Ising network of six spins with a uniform cavity mode

With Pauli matrices X, Y, Z, and no cut-off on the quanta, whose energy is the unit,
H = h + a†a + gV(a + a†), g = 0.2,
h = 0.25(X₁ + X₂ + X₃ + X₄ + X₅ + X₆) − 0.5(Z₁Z₂ + Z₂Z₃ + Z₂Z₄ + Z₂Z₅ + Z₂Z₆ + Z₃Z₄ + Z₄Z₅),
V = X₁ + X₂ + X₃ + X₄ + X₅ + X₆.
Enclose the lowest energy E.

Bounds are rounded outwards (lower ones down, upper ones up). Gaps come from the printed numbers.

h has the lowest level −3.7155. With |A|² = A†A, dropping |a + gV|² leaves h − 0.04V² ≥ −4.196, where
V² = 6 + 2(X₁X₂ + X₁X₃ + X₁X₄ + X₁X₅ + X₁X₆ + X₂X₃ + X₂X₄ + X₂X₅ + X₂X₆ + X₃X₄ + X₃X₅ + X₃X₆ + X₄X₅ + X₄X₆ + X₅X₆).
The bound ignores the commutators
C = [h, V] = −i(Y₁Z₂ + Z₁Y₂ + Y₂Z₃ + Z₂Y₃ + Y₂Z₄ + Z₂Y₄ + Y₂Z₅ + Z₂Y₅ + Y₂Z₆ + Z₂Y₆ + Y₃Z₄ + Z₃Y₄ + Y₄Z₅ + Z₄Y₅),
D = [V, C] = −4(Y₁Y₂ − Z₁Z₂ + Y₂Y₃ − Z₂Z₃ + Y₂Y₄ − Z₂Z₄ + Y₂Y₅ − Z₂Z₅ + Y₂Y₆ − Z₂Z₆ + Y₃Y₄ − Z₃Z₄ + Y₄Y₅ − Z₄Z₅),
C†C = 14 + 2(X₁X₂ + Y₁Y₃ + Z₁Z₃ + Y₁Y₄ + Z₁Z₄ + Y₁Y₅ + Z₁Z₅ + Y₁Y₆ + Z₁Z₆ + X₂X₃ + Y₂Y₃ + Z₂Z₃ + X₂X₄ + X₂X₅ + Y₂Y₅ + Z₂Z₅ + X₂X₆ + X₃X₄ + Y₃Y₄ + Z₃Z₄ + Y₃Y₆ + Z₃Z₆ + X₄X₅ + Y₄Y₅ + Z₄Z₅ + Y₄Y₆ + Z₄Z₆ + Y₅Y₆ + Z₅Z₆) + 4(Y₂Y₄ + Z₂Z₄ + Y₃Y₅ + Z₃Z₅) + 2(Y₁Z₂Y₃Z₄ + Y₁Z₂Z₃Y₄ + Z₁Y₂Y₃Z₄ + Z₁Y₂Z₃Y₄ + Y₁Z₂Y₄Z₅ + Y₁Z₂Z₄Y₅ + Z₁Y₂Y₄Z₅ + Z₁Y₂Z₄Y₅ + Y₂Y₃Z₄Z₅ + Y₂Z₃Z₄Y₅ + Z₂Y₃Y₄Z₅ + Z₂Z₃Y₄Y₅ + Y₂Y₃Z₄Z₆ + Y₂Z₃Y₄Z₆ + Z₂Y₃Z₄Y₆ + Z₂Z₃Y₄Y₆ + Y₂Y₄Z₅Z₆ + Y₂Z₄Y₅Z₆ + Z₂Y₄Z₅Y₆ + Z₂Z₄Y₅Y₆) + 4(Y₂Z₃Y₄Z₅ + Z₂Y₃Z₄Y₅).

Eigenstates have ⟨[H, Va]⟩ = ⟨(C − V)a − gV²⟩ = 0. Adding cg times this and its adjoint turns the square into |a + g(1 − c)V − gcC|², and leaves h − g²[(1 + c²)V² − c(1 − c)D + c²C†C]. Its lowest level, a lower bound on E for any c, is at least −4.152 at c = 0.05, −4.123 at 0.1, −4.111 at 0.15, −4.114 at 0.2 and −4.133 at 0.25 (near the best of eleven values tried, 30 ms in all). For c = 0.15 the operator is
h − 0.0409V² + 0.0051D − 0.0009C†C.

The adiabatic bound works with the coordinate q = (a + a†)/2 instead. The zero-point energy of an oscillator of frequency κ gives a†a ≥ (1 − κ²)q² − (1 − κ)/2, and what is left can be minimized at each q. The lowest level of h + 0.4qV is concave in q, so it lies above its chords, and its slope is at most 2.4 in size. At q = −1.4, −1.2, …, 1.4 it is at least −3.829, −3.683, −3.579, −3.518, −3.501, −3.529, −3.601, −3.716, −3.872, −4.069, −4.306, −4.583, −4.897, −5.243, −5.615. With κ = 0.3 the worst piece is −3.327 − 1.57q + 0.91q² − 0.35, at q ≈ 0.863, so E ≥ −4.355. A finer and wider grid gives −4.350 at κ = 0.35, and a coherent state at q = 0.7 gives E ≤ −3.949.

Ritz gives −3.911 with 1 quantum, −3.990 with 2, −4.0326 with 4 and −4.0364520 with 8. From below, E ≥ x if every 64×64 pivot Fₙ = h + n − x − (n + 1)g²VFₙ₊₁⁻¹V is positive, where a completed square shows Fₙ ≥ n/2 for large n. With that and Ritz at 18 quanta, E is in [−4.0364560, −4.0364559] (0.1 s). Relative to the shift from h's level (≈ 0.321) the gaps are 50% (square), 23% (commutator) and 98% (adiabatic).

uncertified means | h | V² | D | C†C
lowest level at c = 0 | −3.53 | 16.62 | 26.01 | 34.68
at c = 0.15 | −3.50 | 17.22 | 25.52 | 34.58
Ritz state, with ⟨a†a⟩ ≈ 0.48 | −3.45 | 17.04 | 24.37 | 35.92

As g varies, with the lower bounds on the left:
g | square | commutator (c) | adiabatic (κ) | E | coherent state
0.05 | −3.738 | −3.732 (0.15) | −3.811 (0.9) | [−3.728, −3.727] | −3.722
0.1 | −3.808 | −3.785 (0.15) | −3.934 (0.75) | [−3.769, −3.768] | −3.748
0.15 | −3.946 | −3.894 (0.15) | −4.098 (0.55) | [−3.855, −3.854] | −3.805
0.2 | −4.196 | −4.111 (0.15) | −4.350 (0.35) | [−4.037, −4.036] | −3.949
0.3 | −5.367 | −5.280 (0.1) | −5.635 (0.1) | [−5.193, −5.192] | −5.155
0.4 | −7.606 | −7.553 (0.05) | −7.978 (0.05) | [−7.499, −7.498] | −7.486